Zero-point energy of ¹¹B³¹P⁻ from local energies

The ²Σ⁺ state of ¹¹B³¹P⁻, not rotating and with electron spin ignored, is modelled in cm⁻¹ on the whole line by

H = −5.998 d²/dx² + V, V = 43280y² + 1500y³ + 600y⁴, y = 1 − e⁻ˣ < 1.

Here x = 1.7(r − 1.711) for a bond length r in Å, and the reduced mass 8.1223 u gives the kinetic coefficient K = 5.998. V was fitted to CCSD(T)/def2-TZVPPD energies from 1.47 to 2.05 Å (rms error 2 cm⁻¹ about its unrounded minimum) and made to keep a single well outside that range; the rounded numbers define H.

Enclose the lowest eigenvalue E₀, and test the spectroscopic formulas for ¹¹B³¹P⁻ against it. All claims are about this model, not about experiment.

Bounds, including any figure marked "at least", are rounded outwards (lower ones down, upper ones up). Slacks and percentages come from the printed numbers.

Expanding, V = 43280(x² − 0.9653x³ + 0.5452x⁴ + …). Perturbation theory then gives levels Y₀₀ + ωₑ(v + ½) − ωₑxₑ(v + ½)², with ωₑ = 2√(5.998·43280) = 1019.006261, ωₑxₑ = 5.574963 and Dunham's constant Y₀₀ = 0.003621.

A Morse curve D(y − η)² has levels (2v + 1)√(KD)(1 − η) − K(v + ½)². With D = 42358 and η = −0.00023, V minus that curve is about −0.002241 − 19.48y + 922y² + 1500y³ + 600y⁴, which is at least −0.11 (lowest at y = 0.010). So

E₀ ≥ √(5.998·42358)·1.00023 − 5.998/4 − 0.11 ≥ 502.5.

For A = d/dx + W(y), H = K A†A + U with U = V − KW² + K(1 − y)dW/dy, so E₀ ≥ min U. A linear W repeats the Morse comparison. A term wy² in W would cancel the 1500y³ at w ≈ 1.47, and keeps U bounded below for |w| < √(600/5.998) = 10.0. Take

W = −0.48267 + 84.943y + 1.472y²,
U ≈ 508.0908 − 0.000746y − 6.584y² + 0.06699y³ + 587y⁴.

U has minima 508.0723 at y = −0.075 and 508.0723 at y = 0.075, so E₀ ≥ 508.072. That removes 99% of the Morse bound's slack. It is still 0.041 under the best upper bound below, 508.112817. In an uncertified grid solution the discarded K⟨A†A⟩ accounts for under 10⁻⁵ cm⁻¹, and the rest is the mean of U above the bound.

From above, take φ = exp(−84.53x − 85e⁻ˣ). Integrating by parts, 170⟨yⁿ⁺¹⟩ = (0.94 − n)⟨yⁿ⟩ + n⟨yⁿ⁻¹⟩, so ⟨y⟩ = 0.005529, ⟨y²⟩ = 0.0058804014, ⟨y³⟩ = 2.839×10⁻⁵ and ⟨y⁴⟩ = 0.0001034. The kinetic energy is 5.998·84.53/2, and

E₀ ≤ ⟨H⟩ ≈ 253.50547 + 254.50377 + 0.04258 + 0.06206, at most 508.1139.

The local energy Hφ/φ ≈ 508.51 − 30.59y − 55.55y² + 1500y³ + 600y⁴ has variance σ² = 3.0272. Also V ≥ 42300y², which puts E₁ above 1497. Temple's inequality, E₀ ≥ ⟨H⟩ − σ²/(E₁ − ⟨H⟩), then lowers ⟨H⟩ by 3.0272/(1497 − 508.1139) ≈ 0.00306, to E₀ ≥ 508.1108.

Now multiply φ by a polynomial F(y). Any positive ψ gives Barta's bound E₀ ≥ min Hψ/ψ, which is the factorization with W = −ψ′/ψ; a linear program chooses F for it. Temple's bound uses the F of lowest energy (Ritz's). Each slack is the distance below 508.112817, relative to the anharmonic shift |E₀ − ωₑ/2| = 1.39.

degree ≤ | Barta | slack | Temple | slack | Ritz (upper) | time
0 | −2103.3 | 188000% | 508.1108 | 0.15% | 508.1139 | 300 ms
2 | 504.5 | 260% | 508.1111 | 0.12% | 508.11363 | 400 ms
4 | 507.97 | 10% | 508.112814 | 0.00022% | 508.112818 | 500 ms
6 | 508.1087 | 0.30% | 508.112816 | 7.2×10⁻⁵% | 508.112817 | 700 ms
8 | 508.11268 | 0.0099% | 508.112816 | 7.2×10⁻⁵% | 508.112817 | 1.3 s

Barta's certificate for degree ≤ 6 is F = 1 + 0.0127614y + 0.0334y² − 0.4662y³ − 0.501y⁴ − 0.363y⁵ + 0.29y⁶. Its local energy dips to 508.10877 at y = −0.153, 508.10877 at y = −0.015 and 508.10875 at y = 0.111, while φ has an rms width of 0.076 in y. Sturm's theorem shows that neither F nor (H − 508.1087)(Fφ)/φ has a root with y ≤ 1.

Barta's bound passes Temple's for φ alone at degree 8. For ¹¹B³¹P⁻ the best enclosure is 508.112816 ≤ E₀ ≤ 508.112817 cm⁻¹. Hence ωₑ/2 = 509.50 is too high by at least 1.3, ωₑ/2 − ωₑxₑ/4 = 508.10939 is too low by at least 0.0034 and ωₑ/2 − ωₑxₑ/4 + Y₀₀ = 508.113011 is too high by at least 0.00019.

Gaps and ratios use the printed bounds unless stated. Intermediate decimals and uncertified values are each rounded from full precision. The final lower bound is the table's at degree 6, and the worked certificates are lower rungs.